BH₄⁸⁺ as a trigonal bipyramid: a two-sided bound from Temple's inequality, with the next level bounded by Sturmians

An electron moves around these fixed nuclei, with positions (x, y, z) in bohr:
  1: charge 5 at (0.004, 0, 0)
  2: charge 1 at (−0.169, 0.1, 0)
  3: charge 1 at (−0.169, −0.1, 0)
  4: charge 1 at (−0.111, 0, 0.164)
  5: charge 1 at (−0.111, 0, −0.164)
E is the ground-state energy. In atomic units, without the constant repulsion between the nuclei, H = −∇²/2 + V, where V is the sum over the nuclei of −(charge)/(distance from the nucleus). Write Δ for ∇².
A variational calculation with many Gaussians gives E ≈ −29.005 (computed). It guides the search, but the proof does not rely on it. The task is to bound E from both sides, without a basis set. Proved bounds are rounded outwards at each step, and the window comes from the printed bounds.

Let E₁ be the next level among states that are even in y and z, as the lowest one is. On these states (H − E)(H − E₁) ≥ 0, as no level lies between. For a trial state with mean ⟨H⟩ < E₁ and variance σ² = ⟨H²⟩ − ⟨H⟩², that gives
  ⟨H⟩ − σ²/(E₁ − ⟨H⟩) ≤ E ≤ ⟨H⟩ (Temple's inequality).
E₁ may be replaced by a proved lower bound that is still above ⟨H⟩, but not by a variational estimate, which is too high. So first bound E₁ from below.

Let T = (k² − ∇²)/2. By the Birman–Schwinger principle, H has as many levels below −k²/2 as −kT⁻¹V has eigenvalues above k. For one nucleus of charge Z, that operator's eigenvalues are Z/n, and its eigenfunctions are the Sturmians of shell n, which are hydrogen-like orbitals that all have the exponent k. Keep the shells n ≤ N on each nucleus, and raise its other eigenvalues to Z/(N + 1). In the inner product ⟨f|T|g⟩, that gives
  −kT⁻¹V ≤ C + F,
where the number C is the sum of Z/(N + 1) over the nuclei, and F is the sum of Z(1/n − 1/(N + 1)) times the projection on each shell that is kept. F has finite rank, so its eigenvalues are those of a small matrix of the Sturmians' overlaps. These are polynomials times exponentials, such as (1 + kR) exp(−kR) for two 1s Sturmians a distance R apart. If C plus F's second largest eigenvalue on these states is at most k, then E₁ ≥ −k²/2. Each step tries one more shell on each group of nuclei, up to N = 3, and keeps the best if it gains enough. Here are the smallest such k, rounded up, as shells are added, where N is listed for the groups of nuclei {1}, {2, 3} and {4, 5}:
  N | size of the matrix | C | k | F's two largest eigenvalues | −k²/2, rounded down
  1, 1, 1 | 3 | 4.500 | 4.81 | 3.774, 0.303 | −11.6
One more step, not shown, raises the bound by less than 5% of its distance from the computed E, so it is not kept. At k = 4.81, the condition was verified in interval arithmetic, which proves E₁ ≥ −11.6.

Terms that are alike share a coefficient, and are written as sums:
  Σ is over all the nuclei
  Σ_K is over the pairs (1, 2) and (1, 3), 0.20 apart
  Σ_L is over the pairs (1, 4) and (1, 5), 0.20 apart
  Σ_M is over the pair (2, 3), 0.20 apart
  Σ_T is over the triple (1, 2, 3)
  Σ_U is over the triples (1, 2, 4), (1, 2, 5), (1, 3, 4) and (1, 3, 5)
Inside a sum, a, b and d are the electron's distances from the first, second and third nucleus. So |∇a| = 1 and Δa = 2/a, and c = ∇a·∇b is the cosine of the angle between the directions to the two nuclei. Also r² = x² + y² + z².

Now take ψ = P, with P a combination of Slater-like functions, so that Hψ = VP − ΔP/2. The variance is the mean square of Hψ/ψ − ⟨H⟩, the deviation of the local energy. The tables of regions show where that is large, but do not steer the search. Each round scans a fixed list of functions, with exponents and constants sized from the variational calculation, skipping any that are nearly combinations of those in use. Of the candidates that do not raise ⟨H⟩ too far, it keeps the one that gives the least σ². The others shown are sampled afterwards, favouring a low σ² or ⟨H⟩ but leaving out near-ties with the one kept. These rounds are only computed, and the last state is then treated rigorously.

Using the computed E, draw an exponent at random near 0.9√(−2E), and round it. Start with equal orbitals on all the nuclei, P = Σ(exp(−7.3a)).
Then ⟨H⟩ ≈ −26.7 and σ² ≈ 340. Temple's correction is about 340/15 ≈ 23.

Round 1. The variance comes from these regions:
  region | probability | share of σ² | mean deviation there
  within 0.05 of nucleus 1 | 1% | 9% | −50
  within 0.05 of nucleus 2 or 3 | 2% | 31% | 50
  within 0.05 of nucleus 4 or 5 | 2% | 34% | 60
  in between | 84% | 26% | −2
  over 0.3 from every nucleus | 11% | under 0.5% | −2.2
Some of the candidates have these Laplacians:
  f = Σ_L(b exp(−7.3a)), Δf = Σ_L((2/b − 14.6b/a + 53.29b − 14.6c) exp(−7.3a)).
  f = Σ_L(exp(−7.3b)/(0.2 + a)), Δf = Σ_L((−14.6/(b(0.2 + a)) + 53.29/(0.2 + a) − 2/(a(0.2 + a)²) + 14.6c/(0.2 + a)² + 2/(0.2 + a)³) exp(−7.3b)).
  f = Σ_M((a + b)² exp(−3.65a − 3.65b)), Δf = Σ_M((4(a + b)/a − 7.3(a + b)²/a + 4(a + b)/b − 7.3(a + b)²/b + 4(1 + c) − 29.2(1 + c)(a + b) + 26.645(1 + c)(a + b)²) exp(−3.65a − 3.65b)).
  f = Σ_K(exp(−5.84a − 1.46b)), Δf = Σ_K((−11.68/a − 2.92/b + 2.1316(17 + 8c)) exp(−5.84a − 1.46b)).
With the coefficients that minimize σ² for each of the 90 candidates, the results include:
  function | its coefficient | ⟨H⟩ | σ²
  Σ_L(b exp(−7.3a)) | 8.9 | −27.92 | 88.5
  Σ_L(exp(−7.3b)/(0.2 + a)) | −0.11 | −26.62 | 332
  Σ_M((a + b)² exp(−3.65a − 3.65b)) | 21 | −22.89 | 150
  Σ_K(exp(−5.84a − 1.46b)) | 7.5 | −28.96 | 14.6
Keep Σ_K(exp(−5.84a − 1.46b)). Rounded, P = Σ(exp(−7.3a)) + 8 Σ_K(exp(−5.84a − 1.46b)).
Then ⟨H⟩ ≈ −28.96 and σ² ≈ 15. Temple's correction is about 15/17 ≈ 0.88.

Round 2. The variance comes from these regions:
  region | probability | share of σ² | mean deviation there
  within 0.05 of nucleus 1 | 2% | 48% | 13
  within 0.05 of nucleus 2 or 3 | 1% | 29% | 13
  within 0.05 of nucleus 4 or 5 | 1% | 3% | 1
  in between | 85% | 20% | −0.5
  over 0.3 from every nucleus | 11% | under 0.5% | −0.4
Some of the candidates have these Laplacians:
  f = Σ_K(exp(−10a − 10b)), Δf = Σ_K((−20/a − 20/b + 200 + 200c) exp(−10a − 10b)).
  f = exp(−10√(0.05 + r²)), Δf = (100r²/(0.05 + r²) + 10r²/((0.05 + r²)√(0.05 + r²)) − 30/√(0.05 + r²)) exp(−10√(0.05 + r²)).
  f = Σ_K(exp(−7.3a)/(0.2 + b)), Δf = Σ_K((−14.6/(a(0.2 + b)) + 53.29/(0.2 + b) − 2/(b(0.2 + b)²) + 14.6c/(0.2 + b)² + 2/(0.2 + b)³) exp(−7.3a)).
  f = Σ_K(exp(−3.65a − 3.65b)/(a + b)), Δf = Σ_K((−7.3/(a(a + b)) − 7.3/(b(a + b)) + 26.645(1 + c)/(a + b) − 2/(a(a + b)²) − 2/(b(a + b)²) + 14.6(1 + c)/(a + b)² + 4(1 + c)/(a + b)³) exp(−3.65a − 3.65b)).
  f = y² exp(−10√(0.05 + r²)), Δf = (2 + 100r²y²/(0.05 + r²) + 10r²y²/((0.05 + r²)√(0.05 + r²)) − 70y²/√(0.05 + r²)) exp(−10√(0.05 + r²)).
With the coefficients that minimize σ² for each of the 89 candidates, the results include:
  function | its coefficient | ⟨H⟩ | σ²
  Σ_K(exp(−10a − 10b)) | −3.4 | −28.990 | 4.67
  exp(−10√(0.05 + r²)) | 17 | −28.956 | 4.66
  Σ_K(exp(−7.3a)/(0.2 + b)) | −1.0 | −28.989 | 1.73
  Σ_K(exp(−3.65a − 3.65b)/(a + b)) | −0.23 | −28.989 | 5.80
  y² exp(−10√(0.05 + r²)) | 52 | −28.964 | 14.2
Keep Σ_K(exp(−7.3a)/(0.2 + b)). Rounded, P = Σ(exp(−7.3a)) + 12 Σ_K(exp(−5.84a − 1.46b)) − Σ_K(exp(−7.3a)/(0.2 + b)).
Then ⟨H⟩ ≈ −28.99 and σ² ≈ 1.7. Temple's correction is about 1.7/17 ≈ 0.10.

Round 3. The variance comes from these regions:
  region | probability | share of σ² | mean deviation there
  within 0.05 of nucleus 1 | 2% | 11% | 2.4
  within 0.05 of nucleus 2 or 3 | 1% | 6% | 0.5
  within 0.05 of nucleus 4 or 5 | 1% | 8% | −0.8
  in between | 84% | 71% | −0.2
  over 0.3 from every nucleus | 12% | 4% | 0.7
Some of the candidates have these Laplacians:
  f = Σ_L(exp(−7.3a − 3.65b)), Δf = Σ_L((−14.6/a − 7.3/b + 13.3225(5 + 4c)) exp(−7.3a − 3.65b)).
  f = r² exp(−7.3√(0.1 + r²)), Δf = (6 + 53.29r⁴/(0.1 + r²) + 7.3r⁴/((0.1 + r²)√(0.1 + r²)) − 51.1r²/√(0.1 + r²)) exp(−7.3√(0.1 + r²)).
  f = Σ_K((a − b)² exp(−3.65a − 3.65b)), Δf = Σ_K((4(a − b)/a − 7.3(a − b)²/a − 4(a − b)/b − 7.3(a − b)²/b + 4(1 − c) + 26.645(1 + c)(a − b)²) exp(−3.65a − 3.65b)).
  f = Σ_L((b² − a²) exp(−10b)), Δf = Σ_L((20a²/b − 60b − 100a² + 40ac + 100b²) exp(−10b)).
With the coefficients that minimize σ² for each of the 88 candidates, the results include:
  function | its coefficient | ⟨H⟩ | σ²
  Σ_L(b exp(−7.3a)) | −2.6 | −29.002 | 0.904
  Σ_L(exp(−7.3a − 3.65b)) | 0.24 | −28.991 | 1.70
  Σ_U(exp(−2.5a − 2.5b − 2.5d)) | 1.6 | −29.001 | 0.478
  r² exp(−7.3√(0.1 + r²)) | −9.4 | −28.994 | 1.61
  Σ_K((a − b)² exp(−3.65a − 3.65b)) | −7.3 | −28.999 | 0.914
  Σ_T((a + b + d) exp(−2.5a − 2.5b − 2.5d)) | −1.4 | −28.993 | 1.60
  Σ_L((b² − a²) exp(−10b)) | 2.6 | −28.989 | 1.53
Keep Σ_U(exp(−2.5a − 2.5b − 2.5d)). Rounded, P = Σ(exp(−7.3a)) + 17 Σ_K(exp(−5.84a − 1.46b)) − 1.25 Σ_K(exp(−7.3a)/(0.2 + b)) + 1.6 Σ_U(exp(−2.5a − 2.5b − 2.5d)).
Then ⟨H⟩ ≈ −29.001 and σ² ≈ 0.48. Temple's correction is about 0.48/17 ≈ 0.028.
One more round finds a smaller σ², but it is below the search's preset floor on σ², so that state is not kept, and the search stops.

For the last state kept, integration with interval arithmetic on boxes, with separate bounds at the nuclei and far away, gives −29.0034 ≤ ⟨H⟩ ≤ −28.9988 and σ² ≤ 0.482. Temple's correction is at most 0.482/17.3 ≤ 0.0279, which proves −29.0313 ≤ E ≤ −28.9988, a window of 0.033.